Moment hierarchy for the spin-1/2 Heisenberg model on the pendant-spin maple-leaf lattice, J = (1, 0.3, 0.4, 0.6)

Spins 1/2 sit on the infinite maple-leaf lattice with one extra site hanging from every site. Its 2D cell has twelve sites (A1 to A6, B1 to B6), and A6(0,−1) is A6 shifted by (0,−1) cells. Each cell's 21 bonds form four symmetry classes:
class 1, J₁ = 1: A1–A2, A1–A5, A2–A5, A3–A4, A3–A6, A4–A6 (making triangles)
class 2, J₂ = 0.3: A1–A6(0,−1), A2–A3, A4–A5(−1,0) (making dimers)
class 3, J₃ = 0.4: A1–A3(0,−1), A1–A4(1,0), A2–A4, A2–A6(0,−1), A3–A5, A5–A6(1,0) (making hexagons)
class 4, J₄ = 0.6: A1–B1, A2–B4, A3–B5, A4–B3, A5–B6, A6–B2 (to the pendant sites, making dimers)
H = Σ J Sᵢ·Sⱼ counts each bond once, with ħ = 1. Bound the ground-state energy per site, e.

Bounds and proved ranges are rounded outwards (lower ends down, upper ends up). Gaps and percentages come from the printed numbers.

Let c₁, c₂, c₃, c₄ be the means of ⟨S·S⟩ over each class. Then e = 0.5 c₁ + 0.075 c₂ + 0.2 c₃ + 0.3 c₄. Squares give a first bound. Their four-spin terms cancel by S×S = iS, and an unbonded pair is given its extreme S·S.
Let S be A1's spin, and L₁ the sum over A2, A5, L₂ the spin of A6(0,−1), L₃ the sum over A3(0,−1), A4(1,0) and L₄ the spin of B1. For U = −2.1 S − 0.4 L₁ − 0.1 L₂ − 0.1 L₃ − 0.5 L₄ + iS×(0.7 L₁ + 0.2 L₂ + 0.3 L₃ + L₄) and V = 1.1 + S·(0.7 L₁ + 0.2 L₂ + 0.3 L₃ + L₄),
  0 ≤ U†·U + V² = 4.5175 + 5.11 S·L₁ + 1.62 S·L₂ + 2.19 S·L₃ + 6.5 S·L₄ + 0.5275 L₁² + 0.29 L₁·L₂ + 0.395 L₁·L₃ + 1.45 L₁·L₄ + 0.04 L₂² + 0.11 L₂·L₃ + 0.4 L₂·L₄ + 0.0775 L₃² + 0.55 L₃·L₄ + L₄².
On average S·L₁ = 2c₁, S·L₂ = c₂, S·L₃ = 2c₃, S·L₄ = c₄, L₁² = 1.5 + 2c₁, L₁·L₂ ≤ 0.25 + c₃, L₁·L₃ ≤ 0.75 + c₂, L₁·L₄ ≤ 0.5, L₂² = 0.75, L₂·L₃ ≤ 0.25 + c₁, L₂·L₄ ≤ 0.25, L₃² ≤ 2, L₃·L₄ ≤ 0.5 and L₄² = 0.75, so 11.385 c₁ + 2.015 c₂ + 4.67 c₃ + 6.5 c₄ ≥ −7.74.
Multiplying by 0.04392 gives e ≥ −0.33995 + R, with the remainder R = −0.00003 c₁ − 0.0135 c₂ − 0.00511 c₃ + 0.01452 c₄ (rounded away from zero). Since c₁ ≤ 1/4, c₂ ≤ 1/4, c₃ ≤ 1/4 and c₄ ≥ −3/4, R ≥ −0.01555. So e ≥ −0.3555.

Any state bounds e from above. These repeat a unit along the given cell vectors, perhaps with commuting or disjoint gates on top, so that interval arithmetic can evaluate them on the infinite lattice.
optimized unit | repeated by | e ≤
24 unentangled spins | (1,2) (1,0) | −0.1702
24 spins with 42 commuting gates exp(−iθSᶻSᶻ), one a bond, in local axes | (1,2) (1,0) | −0.2583
one 12-site cluster | (1,0) (0,1) | −0.2884
one 12-site cluster joined by two 4-site gates | (1,0) (0,1) | −0.2910

The matrix ⟨P†Q⟩ over any list of operators is positive semidefinite in every state. A ground state averaged over symmetries keeps its energy, so entries can be equated under translations and 6 point operations, and many vanish or coincide by spin symmetries and time reversal. Optimizing over the remaining entries, or moments, is a semidefinite program, whose dual certificate is verified in interval arithmetic. Lists are centred on A1 and B1, with 1 included, and reach is the sum of an operator's sites' distances from the centre, in bonds. For example, with A1, A2, A6(0,−1) as sites 0 to 2, the matrix's real part, summed over components, includes
P \ Q | S₀ | S₁ | S₂ | iS₀×S₁ | iS₀×S₂
S₀ | 3/4 | c₁ | c₂ | −c₁ | −c₂
S₁ | c₁ | 3/4 | c₃ | c₁ | 0
S₂ | c₂ | c₃ | 3/4 | 0 | c₂
iS₀×S₁ | −c₁ | c₁ | 0 | 3/8 − (1/2)c₁ | (1/2)c₃
iS₀×S₂ | −c₂ | 0 | c₂ | (1/2)c₃ | 3/8 − (1/2)c₂

rung | operators added (how many at each centre) | moments | e ≥ | relative gap to −0.2910 | uncertified c₁, c₂, c₃, c₄ | seconds
1 | Sᵢ to reach 1 (7+2) | 14 | −0.5438 | 87% | −0.38, 0.11, −0.70, −0.75 | <0.1
2 | Sᵢ to reach 2 (21+7) | 66 | −0.5438 | 87% | −0.38, 0.11, −0.70, −0.75 | <0.1
3 | Sᵢ·Sⱼ on bonds to reach 3 (27+6) | 185 | −0.3858 | 33% | −0.25, −0.11, −0.34, −0.62 | <0.1
4 | Sᵢ×Sⱼ on bonds to reach 3 (27+6) | 417 | −0.3080 | 5.8% | −0.23, −0.01, −0.17, −0.53 | 0.2
5 | rank-2 SᵢSⱼ on bonds to reach 3 (27+6) | 417 | −0.3080 | 5.8% | −0.23, −0.01, −0.17, −0.53 | 0.2
6 | products of spins two steps apart to reach 2 (75+15) | 1320 | −0.3040 | 4.5% | −0.20, −0.02, −0.16, −0.56 | 1
7 | three-spin products to reach 2 (60+0) | 1320 | −0.3005 | 3.3% | −0.19, −0.02, −0.15, −0.57 | 2
8 | Sᵢ to reach 4 (79+45); three-spin products to reach 3 (140+20) | 4485 | −0.2987 | 2.6% | −0.19, −0.02, −0.14, −0.58 | 31
Rank 2 is the symmetric traceless part of the tensor product, and pairs two steps apart get all three products. Three-spin products live on connected triples, as Sᵢ(Sⱼ·Sₖ) and Sᵢ·(Sⱼ×Sₖ). The levels of a three-arm star require 2c₃ + c₄ ≥ −1.25, but rungs 1, 2 and 3 have −2.15, −2.15 and −1.30. Rung 4 has −0.87.

Starting from rung 7's −0.3005, each group of operators is either dropped or extended by one shell, and the extensions' gains were used to choose rung 8:
operators | e ≥ if dropped | next reach (how many) | moments | e ≥ if extended
Sᵢ | −0.3034 | 3 (45+21) | 1981 | −0.2997
Sᵢ·Sⱼ on bonds | −0.3007 | 4 (33+10) | 1439 | −0.3005
Sᵢ×Sⱼ on bonds | −0.3035 | 4 (33+10) | 1558 | −0.3005
rank-2 SᵢSⱼ on bonds | −0.3005 | 4 (33+10) | 1677 | −0.3005
products of spins two steps apart | −0.3017 | 3 (135+15) | 2334 | −0.2999
three-spin products | −0.3040 | 3 (140+20) | 1724 | −0.2995
Dropping three-spin products costs most, 0.0035 or 37% of that rung's gap. Of the extensions that were run, that of three-spin products gains most, 0.001 or 11% of that rung's gap. Adding Sᵢ·Sⱼ on bonds gained 0.158 at first, but only 0.0002 of that is lost by dropping them now.

Rung 8 raises the −0.3555 worked out above to −0.2987, with a separate certificate that isn't printed. So −0.2987 ≤ e ≤ −0.2910, which is 0.1208 to 0.1285 below the unentangled state's −0.1702. Diagonalizing 12 sites with periods (1,0) (0,1) gives an uncertified −0.2879, which the upper bound rules out for the infinite lattice. Minimizing and maximizing a mean under rung 7 and e ≤ −0.2910 bounds it too.
symmetry-averaged mean | rung 8, uncertified | best trial state | proved range
c₁ | −0.192 | −0.187 | −0.235 to −0.129
c₂ | −0.020 | 0.004 | −0.181 to 0.126
c₃ | −0.137 | −0.064 | not run
c₄ | −0.579 | −0.616 | −0.672 to −0.444
S·S on A1–B4 (2 steps) | 0.130 | not run | 0.032 to 0.198
S·S on A1–B6 (2 steps) | 0.129 | not run | 0.030 to 0.196
S·S on A1–A6(1,−1) (3 steps) | −0.041 | not run | ≥ −0.318
S·S on A1–B5 (3 steps) | −0.077 | not run | not run
S·S on A1–B2(1,−1) (4 steps) | 0.049 | not run | not run

At other values of the spin S, rung 7 and a state with commuting gates, its repeating unit and angles chosen afresh for each row, give these bounds, beside the rung's uncertified means, all divided by S²:
S | e/S² ≥ | e/S² ≤ | relative gap | c₁ | c₂ | c₃ | c₄ | S·S on A1–B4
1 | −0.9468 | −0.8321 | 14% | −0.67 | 0.04 | −0.81 | −1.50 | 0.53
3/2 | −0.8672 | −0.7791 | 11% | −0.62 | 0.08 | −0.86 | −1.31 | 0.52
2 | −0.8292 | −0.7537 | 10% | −0.59 | 0.10 | −0.89 | −1.22 | 0.51
5/2 | −0.8071 | −0.7387 | 9.3% | −0.57 | 0.11 | −0.90 | −1.17 | 0.51
3 | −0.7927 | −0.7289 | 8.8% | −0.56 | 0.12 | −0.90 | −1.14 | 0.51